Bounds on BeLiHe⁷⁺ (line, R = 0.8 bohr) carried over from other molecules

Two electrons move in the continuum around fixed nuclei: Be, Li and He lie on a line in that order, with spacing R, where R = 0.8. In atomic units Ĥ = h₁ + h₂ + 1/r₁₂, with h = −∇²/2 − 4/r_Be − 3/r_Li − 2/r_He. Energies omit the nuclear repulsion, 6/0.8 + 12/0.8 + 8/1.6 = 27.5. The point group is C∞v, of whose rotations about the z axis only multiples of 45° are used to sort the states. How well do certified results for other charges and sizes bound the energy E of its lowest singlet and triplet, with no new integral?

Bounds are rounded outwards (lower ones down, upper ones up), with L/κ and its weighted sum rounded down. Percentages come from the printed numbers.

Let another molecule have the certified lower bound L, and fit on some of these centres when enlarged κ times. Scaling gives κT − ΣZ/r + 1/r₁₂ ≥ L/κ with its charges Z, where T is the kinetic energy. From a library of solved molecules of comparable charge and size, a linear program picks some, with weights w that use no more repulsion than Ĥ has (Σw ≤ 1), and leave a share t = 1 − Σwκ ≥ 0 of T. If charges totalling z are still missing, they and tT are bounded like a hydrogenic atom, which costs z²/t for singlets and 5z²/(8t) for triplets. Then E is at least Σ wL/κ less that cost. Each row names a molecule, its charges and the centres that it is put on, and κ is the first two centres' distance here over that in the molecule (rounded up if irrational).

singlets of diatomics | L | κ | Z at Be | Z at Li | Z at He | L/κ | w
Li₂⁴⁺ (3, 3) on Be, Li | −13.512 | 0.8/1.25 = 0.64 | 3 | 3 | 0 | −21.113 | 11/24
Li₂⁴⁺ (3, 3) on Li, He | −13.512 | 0.8/1.25 = 0.64 | 0 | 3 | 3 | −21.113 | 1/6
N₂¹²⁺ (7, 7) on Be, Li | −79.698 | 0.8/0.5 = 1.6 | 7 | 7 | 0 | −49.812 | 9/56
N₂¹²⁺ (7, 7) on Be, He | −62.137 | 1.6/1 = 1.6 | 7 | 0 | 7 | −38.836 | 3/14
weighted sum |  | 1 | 4 | 3 | 2 | −29.5232 | 1

No charge is missing, so E ≥ −29.5232.

singlets of up to three centres | L | κ | Z at Be | Z at Li | Z at He | L/κ | w
LiHe₂⁵⁺ (3, 2, 2) on Be, Li, He | −14.212 | 0.8/1 = 0.8 | 3 | 2 | 2 | −17.765 | 0.6
Be₂Li⁹⁺ (4, 3, 4) on Be, Li, He | −29.642 | 0.8/0.8 = 1 | 4 | 3 | 4 | −29.642 | 0.2
NC¹¹⁺ (7, 6) on Be, Li | −72.125 | 0.8/0.5 = 1.6 | 7 | 6 | 0 | −45.079 | 0.2
weighted sum |  | 1 | 4 | 3 | 2 | −25.6032 | 1

No charge is missing, so E ≥ −25.6032. From above, the library's best singlet trial function for this shape, that of LiHe₂⁵⁺ (3, 2, 2) on Be, Li, He, with κ = 0.8, has T ≤ 6.703, 1/r₁₂ ≤ 1.259 and Σ1/r ≥ 4.329 at Be, 3.109 at Li and 1.481 at He, so E ≤ 6.703/0.8² + (1.259 − 4·4.329 − 3·3.109 − 2·1.481)/0.8 ≤ −24.959.

triplets of diatomics | L | κ | Z at Be | Z at Li | Z at He | L/κ | w
LiHe³⁺ (3, 2) on Li, Be | −9.062 | 0.8/1.5 = 8/15 | 2 | 3 | 0 | −16.992 | 5/12
CB⁹⁺ (6, 5) on Li, Be | −46.157 | 0.8/0.6 = 4/3 | 5 | 6 | 0 | −34.618 | 11/60
CB⁹⁺ (6, 5) on Li, He | −46.157 | 0.8/0.6 = 4/3 | 0 | 6 | 5 | −34.618 | 0.025
C₂¹⁰⁺ (6, 6) on Be, He | −44.837 | 1.6/1.25 = 1.28 | 6 | 0 | 6 | −35.029 | 0.3125
OC¹²⁺ (8, 6) on Li, Be | −74.797 | 0.8/0.5 = 1.6 | 6 | 8 | 0 | −46.749 | 0.0625
weighted sum |  | 1 | 4 | 3 | 2 | −28.1605 | 1

No charge is missing, so E ≥ −28.1605.

triplets of up to three centres | L | κ | Z at Be | Z at Li | Z at He | L/κ | w
LiHe₂⁵⁺ (3, 2, 2) on Be, Li, He | −13.246 | 0.8/1 = 0.8 | 3 | 2 | 2 | −16.558 | 0.625
Be₂Li⁹⁺ (4, 4, 3) on Be, Li, He | −30.090 | 0.8/0.8 = 1 | 4 | 4 | 3 | −30.090 | 0.25
FC¹³⁺ (9, 6) on Be, Li | −90.331 | 0.8/0.4 = 2 | 9 | 6 | 0 | −45.166 | 0.125
weighted sum |  | 1 | 4 | 3 | 2 | −23.5170 | 1

No charge is missing, so E ≥ −23.5170. From above, the library's best triplet trial function for this shape, that of Li₂He⁶⁺ (3, 3, 2) on Be, Li, He, with κ = 0.8, has T ≤ 9.898, 1/r₁₂ ≤ 0.893 and Σ1/r ≥ 3.970 at Be, 4.025 at Li and 1.766 at He, so E ≤ 9.898/0.8² + (0.893 − 4·3.970 − 3·4.025 − 2·1.766)/0.8 ≤ −22.776.

Solving this system directly shows the losses. In brackets is each bound's distance from the direct upper bound, relative to the ionization energy (the ion's ground energy, from a separate trial function, less this level's upper bound: −13.561 + 25.172 = 11.611 for ¹Σ⁺, −13.561 + 23.057 = 9.496 for ³Σ⁺):

spin | direct enclosure | direct, without electron repulsion | carried lower bounds | carried upper bound
singlet | [−25.172125, −25.172010] | −27.128 (17%) | −29.5232 (37%), −25.6032 (3.7%) | −24.959 (1.8%)
triplet | [−23.057866, −23.057750] | −24.168 (12%) | −28.1605 (54%), −23.5170 (4.8%) | −22.776 (3.0%)

The carried bounds alone put the triplet at least 1.4420 above the singlet.